Lowest level of a quantum-well structure with 250 meV barriers

In this cross-section the outer rectangles reach to infinity. The inner columns are 4, 5 and 4 nm wide, and the inner rows, from the top, 5 and 4 nm high.

  1   [2]   3    4    5
 [6]  [7]  [8]  [9]  10
 11  [12]  13  [14] [15]
 16   17   18  [19]  20

Brackets mark the well material, with V = 0 and effective mass m = 0.067. Elsewhere V = 250 meV and m = 0.092. Bound the lowest level E of −∇·c∇ + V in the plane, where c = (38.1/m) meV·nm², and its binding energy below the continuum of the quantum wells. Where is the coarse lower bound's slack?

Bounds, including those on the binding energy, are rounded outwards (lower ones down, upper ones up). Gaps and binding energies come from the printed bounds.

In meV and nm, c = 568.7 in the well and 414.1 outside. Motion along any one column or row costs at least that line's one-dimensional lowest level ε.

line | well widths | ε ≥
column 1, 6, 11, 16 | 5 nm | 75.8
column 2, 7, 12, 17 | unbounded | 0
column 3, 8, 13, 18 | 5 nm | 75.8
column 4, 9, 14, 19 | unbounded | 0
column 5, 10, 15, 20 | 4 nm | 96.2
row 1, 2, 3, 4, 5 | 4 nm | 96.2
row 6, 7, 8, 9, 10 | unbounded | 0
row 11, 12, 13, 14, 15 | 4 nm and unbounded | 0
row 16, 17, 18, 19, 20 | 4 nm | 96.2

The outermost lines put the continuum's edge between 75.800 and 75.801. With ε as the potential along the other axis, and the smaller c throughout, the adiabatic bound is E ≥ 42.2 by columns and 22.9 by rows. Hard walls around a 5 nm strip give E ≤ 568.7×π²/25 ≤ 224.6, too high to show binding.

Hersch's method gives each shared border its own number p, and adds p∫ψ² over that border to the energy on one side and −p∫ψ² on the other, which changes nothing in total. Each rectangle then separates into intervals with these Robin coefficients at their ends (c∂ψ/∂n + pψ = 0), and E is at least the lowest rectangle's level. The table gives each interval's two coefficients and its ground state, with rounded constants and coordinates measured within the rectangle, and adds up the exact levels, each rounded down.

rectangle | x ends: ground state | y ends: ground state | level ≥
1 | (open, −180): exp(0.435x) | (−215, open): exp(−0.519y) | 250 − 78.3 − 111.7 = 60.0
2 | (180, 185): cos(0.362x − 0.72) | (−90, open): exp(−0.158y) | 74.6 − 14.3 = 60.3
3 | (−185, −10): cosh(0.457(5−x) − 0.053) | (−205, open): exp(−0.495y) | 250 − 86.6 − 101.5 = 61.9
4 | (10, 250): sin(0.298(4−x) + 0.46) | (−305, open): exp(−0.736y) | 250 + 36.8 − 224.7 = 62.1
5 | (−250, open): exp(−0.604x) | (−125, open): exp(−0.302y) | 250 − 151.0 − 37.8 = 61.2
6 | (open, −65): exp(0.114x) | (240, 215): cos(0.344y − 0.89) | −7.5 + 67.2 = 59.7
7 | (65, 45): cos(0.212x − 0.49) | (105, 90): cos(0.244y − 0.65) | 25.6 + 33.9 = 59.5
8 | (−45, 50): sinh(0.0716(5−x) + 1.1) | (205, 205): cos(0.331y − 0.83) | −3.0 + 62.3 = 59.3
9 | (−50, 220): sin(0.170(4−x) + 0.41) | (45, 305): sin(0.275(5−y) + 0.47) | 16.4 + 43.0 = 59.4
10 | (−220, open): exp(−0.531x) | (−170, 125): cosh(0.413(5−y) + 0.93) | 250 − 116.9 − 70.5 = 62.6
11 | (open, −140): exp(0.338x) | (190, −240): cosh(0.581y + 1.1) | 250 − 47.4 − 139.8 = 62.8
12 | (140, 160): cos(0.334x − 0.64) | (330, −105): sinh(0.0735y + 0.13) | 63.3 − 3.1 = 60.2
13 | (−160, −145): cosh(0.455(5−x) − 1.0) | (95, −205): cosh(0.502y + 0.49) | 250 − 85.7 − 104.3 = 60.0
14 | (145, 100): cos(0.305x − 0.70) | (115, −45): sin(0.113y + 0.51) | 52.8 + 7.2 = 60.0
15 | (−100, open): exp(−0.176x) | (220, 170): cos(0.371y − 0.81) | −17.6 + 78.3 = 60.7
16 | (open, −205): exp(0.495x) | (open, −190): exp(0.459y) | 250 − 101.5 − 87.2 = 61.3
17 | (205, 210): cos(0.430x − 0.86) | (open, −330): exp(0.797y) | 250 + 76.7 − 263.0 = 63.7
18 | (−210, −255): cosh(0.635x − 1.1) | (open, −95): exp(0.229y) | 250 − 167.1 − 21.8 = 61.1
19 | (255, 170): cos(0.382x − 0.86) | (open, −115): exp(0.202y) | 83.0 − 23.3 = 59.7
20 | (−170, open): exp(−0.410x) | (open, −220): exp(0.531y) | 250 − 69.8 − 116.9 = 63.3

Hence E ≥ 59.3, set by rectangle 8. Subdividing tightens this. Each row below uses the optimal p on its grid for the lower bound, and Rayleigh–Ritz with piecewise biquadratic functions for the upper one. Those end in exponential tails.

parts per inner side | per open side | numbers p | lower | upper | gap/binding | time
1 | 1 | 31 | 59.97 | 67.91 | 61% | 9 ms
2 | 2 | 142 | 62.08 | 63.22 | 8.8% | 20 ms
4 | 4 | 604 | 62.60 | 62.86 | 2.0% | 60 ms
8 | 8 | 2488 | 62.777 | 62.843 | 0.51% | 0.4 s
16 | 17 | 10676 | 62.824 | 62.841 | 0.13% | 2.2 s

It binds by 12.959 to 12.977 meV (the table divides by the first), where the adiabatic bound allows 33.7 and the certificate 16.6.

With undivided rectangles, the best p makes all 20 levels equal, and their Lagrange multipliers act as probabilities. On the best trial state the 20 inequalities have a total slack of 62.841 − 59.97 ≈ 2.9. The shares, uncertified, are:

rectangle | multiplier | trial probability | slack
7 | 22.7% | 25.9% | 2.9%
6 | 19.8% | 19.1% | 6.7%
8 | 18.4% | 18.8% | 6.2%
2 | 11.1% | 8.9% | 10.0%
12 | 5.9% | 6.0% | 3.7%
9 | 5.6% | 5.5% | 4.9%
14 | 3.7% | 3.2% | 4.2%
13 | 2.1% | 2.5% | 7.2%
1 | 2.2% | 2.3% | 20.6%
3 | 2.1% | 2.3% | 14.7%
11 | 1.7% | 1.9% | 9.7%
15 | 2.1% | 1.4% | 1.4%
19 | 1.2% | 0.9% | 0.4%
10 | 0.5% | 0.5% | 3.9%
4 | 0.2% | 0.3% | 0.7%
20 | 0.3% | 0.2% | 1.4%
18 | 0.2% | 0.1% | 0.9%
the other three together | 0.2% | 0.2% | 0.6%
sum as rounded | 100.0% | 100.0% | 100.1%